A copper complex with 16 nuclei, in a field

An electron spin 1/2 has H = 500 Sᶻ + Σ A S·I (model values, MHz) with 1 × ⁶³Cu (I = 3/2, A = 24), 2 × ³⁵Cl (I = 3/2, A = 20), 1 × ¹H (I = 1/2, A = 8), 8 × ¹⁴N (I = 1, A = −3) and 4 × ³¹P (I = 1/2, A = −6). Bound the lowest energy E at M = Sᶻ + Σ Iᶻ = −13/2, 1/2 and 15/2.

Bounds are rounded outwards (lower ones down, upper ones up), and the pieces' minima and the coefficients in Hψ/ψ are rounded down. Gains and percentages come from the printed bounds.

A star of bonds has no sign problem, so by Perron–Frobenius each group's total spin K is maximal in the lowest state, K = (3/2, 3, 1/2, 8, 2). Give each a piece A S·K + βSᶻ − μm, with m = Sᶻ + Kᶻ. These sum to H − μM if Σβ = 500 + 4μ, and then E ≥ μM + the sum of their minima. Their lower Breit–Rabi levels are −A/4 − μm − ½√(A²(K+½)² + 2Aβm + β²), or AK/2 ± β/2 − μm in the stretched states m = ±(K+½). With μ = 0, β = (218, 236, 46, 0, 0) gives E ≥ −128.773 − 150.083 − 25.346 − 12.000 − 6.000 = −322.202 at every M.

Barta's bound is E ≥ min Hψ/ψ for any ψ > 0, with the off-diagonal elements made negative. View a group as 2K qubits with n up, and take ψ = Π zⁿ. To the diagonal energy, flip-flops add −Σ|A|z(2K − n)/2 with the electron up, and −Σ|A|n/(2z) with it down.

M = −13/2. The basis state Sᶻ = −1/2, Kᶻ = (3/2, 3, −1/2, −8, −2) gives E ≤ −(500 + 24×3/2 + 20×3 − 8×1/2 + 3×8 + 6×2)/2 = −314. With μ = −8.6 the minima are:
  A = 24, β = 235.6, at m = 1: −6 + 8.6 − ½√(48² + 11308.8 + 235.6²) ≥ −128.854
  A = 20, β = 277, at m = 5/2: −5 + 21.5 − ½√(70² + 27700 + 277²) ≥ −148.825
  A = 8, β = −1, at m = −1 (stretched): 2 + 0.5 − 8.6 ≥ −6.100
  A = −3, β = −29, at m = −17/2 (stretched): −12 + 14.5 − 73.1 ≥ −70.600
  A = −6, β = −17, at m = −5/2 (stretched): −6 + 8.5 − 21.5 ≥ −19.000
So E ≥ −128.854 − 148.825 − 6.100 − 70.600 − 19.000 + 55.9 = −317.479. With z = (5.5, 5.49, 0.511, 0.113, 0.556), Hψ/ψ is at least:
  electron up, Σn = 8: −320.828 + 78n₁ + 64.9n₂ + 6.044n₃ − 1.331n₄ − 1.332n₅, least at (0, 0, 0, 4, 4): −331.48
  electron down, Σn = 9: −218 − 14.182n₁ − 11.822n₂ − 11.828n₃ − 11.775n₄ − 2.396n₅, least at (3, 5, 1, 0, 0): −331.484
So E ≥ −331.484 by Barta. Diagonalizing 421 states certifies [−315.69274, −315.69273], with ⟨Kᶻ⟩ ≈ (1.50, 3.00, −0.50, −8.00, −2.00).

M = 1/2. The basis state Sᶻ = −1/2, Kᶻ = (3/2, 3, 1/2, −2, −2) gives E ≤ −(500 + 24×3/2 + 20×3 + 8×1/2 + 3×2 + 6×2)/2 = −309. With μ = 1.35 the minima are:
  A = 24, β = 172, at m = 1: −6 − 1.35 − ½√(48² + 8256 + 172²) ≥ −107.530
  A = 20, β = 181, at m = 5/2: −5 − 3.375 − ½√(70² + 18100 + 181²) ≥ −126.444
  A = 8, β = 38, at m = 0: −2 − ½√(8² + 38²) ≥ −21.417
  A = −3, β = 103, at m = −5/2: 0.75 + 3.375 − ½√(25.5² + 1545 + 103²) ≥ −52.453
  A = −6, β = 11.4, at m = −5/2 (stretched): −6 − 5.7 + 3.375 ≥ −8.325
So E ≥ −107.530 − 126.444 − 21.417 − 52.453 − 8.325 + 0.675 = −315.494. With z = (4.8, 4.8, 4.8, 5.3, 1.7), Hψ/ψ is at least:
  electron up, Σn = 15: −409.6 + 69.6n₁ + 58n₂ + 23.2n₃ + 6.45n₄ + 2.1n₅, least at (0, 0, 0, 11, 4): −330.25
  electron down, Σn = 16: −218 − 14.5n₁ − 12.084n₂ − 4.834n₃ + 1.216n₄ + 1.235n₅, least at (3, 6, 1, 6, 0): −331.542
So E ≥ −331.542 by Barta. Diagonalizing 560 states certifies [−311.0223, −311.0222], with ⟨Kᶻ⟩ ≈ (1.50, 3.00, 0.50, −2.00, −1.99).

M = 15/2. The basis state Sᶻ = −1/2, Kᶻ = (3/2, 3, 1/2, 5, −2) gives E ≤ −(500 + 24×3/2 + 20×3 + 8×1/2 − 3×5 + 6×2)/2 = −298.5. With μ = 1.64 the minima are:
  A = 24, β = 166, at m = 1: −6 − 1.64 − ½√(48² + 7968 + 166²) ≥ −104.888
  A = 20, β = 175, at m = 5/2: −5 − 4.1 − ½√(70² + 17500 + 175²) ≥ −124.236
  A = 8, β = 37, at m = 0: −2 − ½√(8² + 37²) ≥ −20.928
  A = −3, β = 112.56, at m = 9/2: 0.75 − 7.38 − ½√(25.5² − 3039.12 + 112.56²) ≥ −57.328
  A = −6, β = 16, at m = −3/2: 1.5 + 2.46 − ½√(15² + 288 + 16²) ≥ −9.906
So E ≥ −104.888 − 124.236 − 20.928 − 57.328 − 9.906 + 12.3 = −304.986. With z = (5.5, 6.2, 17, 49, 2), Hψ/ψ is at least:
  electron up, Σn = 22: −1620 + 78n₁ + 72n₂ + 72n₃ + 72n₄ + 3n₅, least at (0, 6, 1, 11, 4): −312
  electron down, Σn = 23: −218 − 14.182n₁ − 11.613n₂ − 4.236n₃ + 1.469n₄ + 1.5n₅, least at (3, 6, 1, 13, 0): −315.363
So E ≥ −315.363 by Barta. Diagonalizing 354 states certifies [−300.5238, −300.5237], with ⟨Kᶻ⟩ ≈ (1.50, 3.00, 0.50, 4.99, −1.99).

Each bound's distance from the upper end of E's enclosure, relative to that end's gain below the basis state. The last two bounds optimize a log ψ that is quadratic in the n's:
M | gain | pieces | Barta | quadratic, lower | quadratic, upper
−13/2 | 1.69273 | 106% | 933% | −315.69301 (0.017%) | −315.69272 (<0.01%)
1/2 | 2.0222 | 221% | 1015% | −311.96 (46%) | −311.0208 (0.069%)
15/2 | 2.0237 | 221% | 733% | −301.23 (35%) | −300.5223 (0.069%)